A lower bound from overlapping impurity models for a 15-site piece of the square lattice in the Hubbard model

The sites, with one orbital each, lie on a square grid:

 1   2   3   4
 5   6   7   8   9
        10  11  12  13
                14  15

The 20 nearest-neighbour bonds are 1–2–3–4, 5–6–7–8–9, 10–11–12–13, 14–15, 1–5, 2–6, 3–7, 4–8, 7–10, 8–11, 9–12, 12–14 and 13–15. The Hamiltonian is H = −t Σ hᵢⱼ + U Σ nᵢ↑nᵢ↓, where hᵢⱼ = Σσ (c†ᵢσ cⱼσ + h.c.) hops along a bond. Here t = 1 and U = 4, so energies are in units of t.

We bound E₀, the lowest energy of this finite lattice model with 15 electrons, by writing H as small impurity models plus free electrons.

Bounds are rounded outwards (lower ones down, upper ones up). Gaps and their percentages come from the printed numbers.

The one-electron levels are ±2.942, ±2.372, ±1.817, ±1.134, ±0.943, ±0.422, ±0.247 and 0, so 15 free electrons leave an open shell, with one in the orbital at 0. The best determinant found gives −8.493 and a matrix-product state of bond dimension 320 gives E₀ ≤ −9.647. The difference, 1.154, serves as the correlation energy.

Let P be the spin-summed density matrix of free electrons at a temperature τ. For τ = 1, the best of seven tried for single sites, the chemical potential is 0.00 and the occupations, each rounded from its full value, are 1.90, 1.83, 1.72, 1.51, 1.44, 1.21, 1.12, 1.00, 0.88, 0.79, 0.56, 0.49, 0.28, 0.17 and 0.10. In P, site i is tied to just one other orbital, its bath fᵢ ∝ Σ Pᵢⱼcⱼ over j ≠ i. Since 4n↑n↓ = 2(n − 1)² + 2(n − 1), we take from H, for each site, the two-orbital piece 2(nᵢ − 1)² − vΣσ(c†ᵢσfᵢσ + h.c.), with fᵢ normalized. What remains has no interaction, and the lowest energies of all the parts add up to a lower bound, although the fᵢ overlap. A piece's lowest energy is 1 − √(1 + 4v²). Below, fᵢ is row i of 100P, rounded and without its smallest entries, for the first of the equivalent sites; v is tuned; and the slack is the piece's mean in the symmetry-averaged trial state less its bound.

sites | fᵢ ∝ | v | energy ≥ | slack
1 | 39c₅ + 37c₂ − 6c₇ | 0.53 | −0.4573 | 0.134
2 | 37c₁ + 36c₃ + 32c₆ − 5c₈ − 4c₁₀ | 0.58 | −0.5316 | 0.176
3 | 38c₄ + 36c₂ + 31c₇ − 6c₅ − 5c₁₁ − 4c₉ | 0.69 | −0.7043 | 0.173
4 | 38c₃ + 36c₈ − 6c₆ − 6c₁₀ − 4c₁₂ | 0.5 | −0.4143 | 0.137
5 | 39c₁ + 37c₆ − 6c₃ − 2c₁₀ | 0.51 | −0.4285 | 0.130
6 | 37c₅ + 34c₇ + 32c₂ − 6c₄ − 3c₁₁ | 0.57 | −0.5165 | 0.174
7 | 36c₁₀ + 34c₆ + 31c₃ + 30c₈ − 6c₁ − 5c₁₂ | 0.7 | −0.7205 | 0.205
8 | 36c₄ + 36c₉ + 31c₁₁ + 30c₇ − 5c₂ − 4c₁₃ − 4c₁₄ | 0.69 | −0.7043 | 0.199
9 | 36c₈ + 35c₁₂ − 6c₁₀ − 5c₁₅ − 4c₃ | 0.46 | −0.3589 | 0.139
10 | 38c₁₁ + 36c₇ − 6c₄ − 6c₉ − 4c₂ − 2c₅ − 2c₁₃ − 2c₁₄ | 0.62 | −0.5930 | 0.137
11 | 38c₁₀ + 33c₁₂ + 31c₈ − 5c₃ − 4c₁₅ − 3c₆ | 0.6 | −0.5621 | 0.174
12 | 35c₉ + 34c₁₃ + 34c₁₄ + 33c₁₁ − 5c₇ − 4c₄ | 0.72 | −0.7532 | 0.206
13, 14 | 39c₁₅ + 34c₁₂ − 4c₈ − 2c₁₀ | 0.48 | −0.3863 | 0.152
15 | 39c₁₃ + 39c₁₄ − 5c₉ − 4c₁₁ | 0.59 | −0.5468 | 0.135

The 15 pieces add up to at least −8.0639. H's one-body matrix less theirs has eigenvalues e = ±1.1052, ±0.7249, ±0.3899, ±0.1034, ±0.0362, ±0.0006, ±0.0003 and 0, and the remainder is Σ e(n − 1) over those orbitals. With 15 electrons Σ e(n − 1) is at least −4.722, so E₀ ≥ −4.722 − 8.0639 = −12.7859. The 15 pieces' slacks add up to 2.423, which is 77% of the 3.1389 between this and the upper bound.

With P unrounded, τ sets how far the baths reach. A piece can also be a bond with its baths (orthogonalized to it and each other), any one-body terms and tuned shares of U. Each bound is found and verified in about 0.2 s for sites and 1.5 s for bonds, and gaps are shares of the correlation energy.

τ | neighbours' share of Σ Pᵢⱼ², i ≠ j | E₀ ≥ from 15 sites | gap | E₀ ≥ from 20 bonds | gap
0.1 | 78% | −15.068 | 470% | −13.147 | 303%
0.2 | 84% | −14.335 | 406% | −12.606 | 256%
0.3 | 88% | −13.696 | 351% | −12.104 | 213%
0.5 | 93% | −13.002 | 291% | −11.440 | 155%
0.7 | 96% | −12.750 | 269% | −11.115 | 127%
1 | 98% | −12.735 | 268% | −10.894 | 108%
2 | 99.8% | −13.110 | 300% | −11.026 | 119%

Without baths, the bounds and gaps are −19.756 (876%) for sites, −17.162 (651%) for bonds and −14.709 (439%) for triples. At best, −10.894 ≤ E₀ ≤ −9.647. At other U, the best of those temperatures give:

U | best determinant | E₀ ≤ | τ | E₀ ≥ from sites | gap | τ | E₀ ≥ from bonds | gap
0.5 | −17.944 | −18.007 | 0.2 | −18.375 | 584% | 0.1 | −18.164 | 249%
1 | −16.140 | −16.396 | 0.3 | −17.300 | 353% | 0.2 | −16.846 | 176%
2 | −12.801 | −13.591 | 0.5 | −15.524 | 245% | 0.7 | −14.508 | 116%
8 | −4.773 | −5.813 | 2 | −8.731 | 281% | 2 | −6.789 | 94%